Confining the equilibrium size of ³A₁ in two electrons on three charges 3/4 (isosceles triangle with apex angle 120°)

Two electrons move in the continuum around fixed point charges: X(1) and X(3) are each a distance R from X(2), at an angle of 120°. In atomic units Ĥ = h₁ + h₂ + 1/r₁₂ + C/R, with h = −∇²/2 − (3/4)/r_X(1) − (3/4)/r_X(2) − (3/4)/r_X(3). Here C/R is the centres' exact repulsion, so C is 2·(9/16)/1 + (9/16)/1.732 ≈ 1.450. The point group is C2v, with X(1) at (0, 0.87, −0.17)R, X(2) at (0, 0, 0.33)R and X(3) at (0, −0.87, −0.17)R. E(R) is the lowest level in ³A₁ (totally symmetric). Where is its minimum, with the shape held fixed?

Bounds are rounded outwards (lower ones down, upper ones up), C is rounded down in the bound for small R, and each chord's constant term comes from its rounded slope. Gaps and percentages come from the printed numbers, and the gaps are rounded up.

At each size, h is replaced by certified lower bounds on its levels, and 1/r₁₂ by the smaller (Q r₁₂ Q)⁻¹ on a set Q of orbital pairs. That is Bazley's lower bound on E, and it also gives a ρ below the next level. A normalized ψ of K correlated Gaussians gives the upper bound λ, with residual r = (Ĥ − λ)ψ. For a shift c that makes Ĥ + c positive, (Ĥ − E)(Ĥ − ρ)/(Ĥ + c) ≥ 0. This weighted form of Temple's inequality puts E within the gap μ(ρ + c)/(ρ − λ) of λ, for a certified μ ≥ ⟨r|(Ĥ + c)⁻¹|r⟩, rounded up far enough to cover the rounding of λ. An uncertified scan with a small basis locates the well and guides the choice of sizes. At R = 5.1, where ρ = −0.468 and c = 1.906:

K | λ | weighted gap
8 | −0.5995 | 0.00581·1.438/0.1315 ≤ 0.0636
16 | −0.6019 | 0.00159·1.438/0.1339 ≤ 0.0171
32 | −0.60267 | 0.000274·1.438/0.13467 ≤ 0.00293
64 | −0.602785 | 3.88×10⁻⁵·1.438/0.134785 ≤ 0.000414
128 | −0.6027993 | 5.22×10⁻⁶·1.438/0.1347993 ≤ 0.0000557
256 | −0.60280101 | 6.85×10⁻⁷·1.438/0.13480101 ≤ 0.00000731

The well's lowest upper bound is U = −0.60280101, at R = 5.1. Other sizes, each with its own c, can do with fewer Gaussians where they lie well above that:

R | Bazley | ρ | K | λ | weighted gap | best lower bound L | seconds
0.8 | −0.0467 | −0.039 | 8 | −0.0380 | no bound | −0.0467 | 10
1.7 | −0.5091 | −0.465 | 16 | −0.5030 | 0.00606·1.993/0.0380 ≤ 0.3179 | −0.5091 | 11
2.8 | −0.5765 | −0.490 | 64 | −0.57282 | 0.000149·1.563/0.08282 ≤ 0.00282 | −0.57564 | 12
3.7 | −0.5973 | −0.474 | 64 | −0.59364 | 8.85×10⁻⁵·1.465/0.11964 ≤ 0.00109 | −0.59473 | 13
4.3 | −0.6040 | −0.461 | 128 | −0.6003678 | 6.87×10⁻⁶·1.452/0.1393678 ≤ 0.0000716 | −0.6004394 | 31
4.65 | −0.6041 | −0.475 | 128 | −0.6021429 | 5.68×10⁻⁶·1.424/0.1271429 ≤ 0.0000637 | −0.6022066 | 18
4.85 | −0.6044 | −0.471 | 256 | −0.60262694 | 9.08×10⁻⁷·1.421/0.13162694 ≤ 0.00000981 | −0.60263675 | 50
4.96 | −0.6045 | −0.470 | 256 | −0.60275664 | 5.79×10⁻⁷·1.428/0.13275664 ≤ 0.00000623 | −0.60276287 | 50
5.01 | −0.6044 | −0.469 | 256 | −0.60278716 | 6.25×10⁻⁷·1.432/0.13378716 ≤ 0.00000669 | −0.60279385 | 51
5.1 | −0.6045 | −0.468 | 256 | −0.60280101 | 6.85×10⁻⁷·1.438/0.13480101 ≤ 0.00000731 | −0.60280832 | 52
5.15 | −0.6044 | −0.467 | 256 | −0.60278738 | 5.05×10⁻⁷·1.422/0.13578738 ≤ 0.00000529 | −0.60279267 | 55
5.2 | −0.6045 | −0.466 | 256 | −0.60275936 | 5.92×10⁻⁷·1.426/0.13675936 ≤ 0.00000618 | −0.60276554 | 56
5.3 | −0.6042 | −0.465 | 256 | −0.60266345 | 5.67×10⁻⁷·1.432/0.13766345 ≤ 0.00000590 | −0.60266935 | 52
5.5 | −0.6040 | −0.462 | 128 | −0.6023303 | 3.37×10⁻⁶·1.445/0.1403303 ≤ 0.0000348 | −0.6023651 | 18
5.9 | −0.6031 | −0.456 | 128 | −0.6012401 | 2.92×10⁻⁶·1.449/0.1452401 ≤ 0.0000292 | −0.6012693 | 22
6.7 | −0.5992 | −0.458 | 64 | −0.598150 | 1.90×10⁻⁵·1.456/0.140150 ≤ 0.000198 | −0.598348 | 28
8.2 | −0.5937 | −0.422 | 32 | −0.592027 | 9.52×10⁻⁵·1.532/0.170027 ≤ 0.000858 | −0.592885 | 9.9
10.7 | −0.5870 | −0.410 | 32 | −0.584783 | 4.08×10⁻⁵·1.585/0.174783 ≤ 0.000370 | −0.585153 | 11
14.5 | −0.5792 | −0.420 | 8 | −0.5768 | 0.00368·1.611/0.1568 ≤ 0.0379 | −0.5792 | 25
20 | −0.5747 | −0.402 | 8 | −0.5723 | 0.00366·1.656/0.1703 ≤ 0.0356 | −0.5747 | 17
28 | −0.5714 | −0.387 | 8 | −0.5690 | 0.00366·1.692/0.1820 ≤ 0.0341 | −0.5714 | 30
40 | −0.5686 | −0.373 | 8 | −0.5664 | 0.00365·1.721/0.1934 ≤ 0.0325 | −0.5686 | 16
57 | −0.5669 | −0.363 | 8 | −0.5647 | 0.00365·1.742/0.2017 ≤ 0.0316 | −0.5669 | 16
80 | −0.5657 | −0.357 | 8 | −0.5635 | 0.00365·1.755/0.2065 ≤ 0.0311 | −0.5657 | 15

Scaling lengths by R turns R²Ĥ into a kinetic energy plus R times a fixed potential, so R²E is concave and lies above its chords. Between sizes a and b, R²(E − U) is therefore at least its own chord less |U|(R − a)(b − R). Give each size with L > U the reach w = R√((L − U)/|U|), rounded down. By Cauchy–Schwarz, E stays above U between two sizes whose reaches add up to more than the step between them:

R | L − U | w | w + next w, against the step
0.8 | 0.55610101 | 0.768 | 1.438 > 0.9
1.7 | 0.09370101 | 0.67 | 1.264 > 1.1
2.8 | 0.02716101 | 0.594 | 1.022 > 0.9
3.7 | 0.00807101 | 0.428 | 0.697 > 0.6
4.3 | 0.00236161 | 0.269 | 0.415 > 0.35
4.65 | 0.00059441 | 0.146 | 0.226 > 0.2
4.85 | 0.00016426 | 0.08 | 0.1194 > 0.11
4.96 | 0.00003814 | 0.0394 | 0.0566 > 0.05
5.01 | 0.00000716 | 0.0172 | —
5.1 | −0.00000731 | no reach | —
5.15 | 0.00000834 | 0.0191 | 0.0589 > 0.05
5.2 | 0.00003547 | 0.0398 | 0.1181 > 0.1
5.3 | 0.00013166 | 0.0783 | 0.2253 > 0.2
5.5 | 0.00043591 | 0.147 | 0.444 > 0.4
5.9 | 0.00153171 | 0.297 | 0.872 > 0.8
6.7 | 0.00445301 | 0.575 | 1.625 > 1.5
8.2 | 0.00991601 | 1.05 | 2.88 > 2.5
10.7 | 0.01764801 | 1.83 | 4.69 > 3.8
14.5 | 0.02360101 | 2.86 | 7.17 > 5.5
20 | 0.02810101 | 4.31 | 10.7 > 8
28 | 0.03140101 | 6.39 | 15.91 > 12
40 | 0.03420101 | 9.52 | 23.42 > 17
57 | 0.03590101 | 13.9 | 33.7 > 23
80 | 0.03710101 | 19.8 | —

For small R, uniting the centres and dropping the electrons' repulsion (1s 2s, charge 9/4) gives E ≥ −3.1640625 + 1.4497/R, which is at least −0.27 up to R = 0.5. Its reach there is 0.371, and 1.139 > 0.3 joins it to R = 0.8. For large R, the lowest level of h is above −0.3002 at R = 80 and never falls on stretching (Lieb and Simon), so from there on E ≥ −0.6004 > U. Over all R, then, E is lowest between R = 5.01 and 5.15 (±1.4%). The chords there, rounded down to R²E ≥ 15.42293666 − 6.09842766R and 15.79042267 − 6.17048374R, keep E above −0.6028492 and −0.6028159, so that minimum is in [−0.6028492, −0.60280101]. The minimum is between 0.04030101 and 0.0403492 below separated centres with one 1s electron on a charge 3/4 and one 1s electron on another charge 3/4 (−9/32 − 9/32 = −0.5625), a depth known to ±0.060%. Other ways of breaking up, or of changing shape, may lie lower. Bazley's bounds alone first exceed U at R = 3.7 and 6.7, going outwards.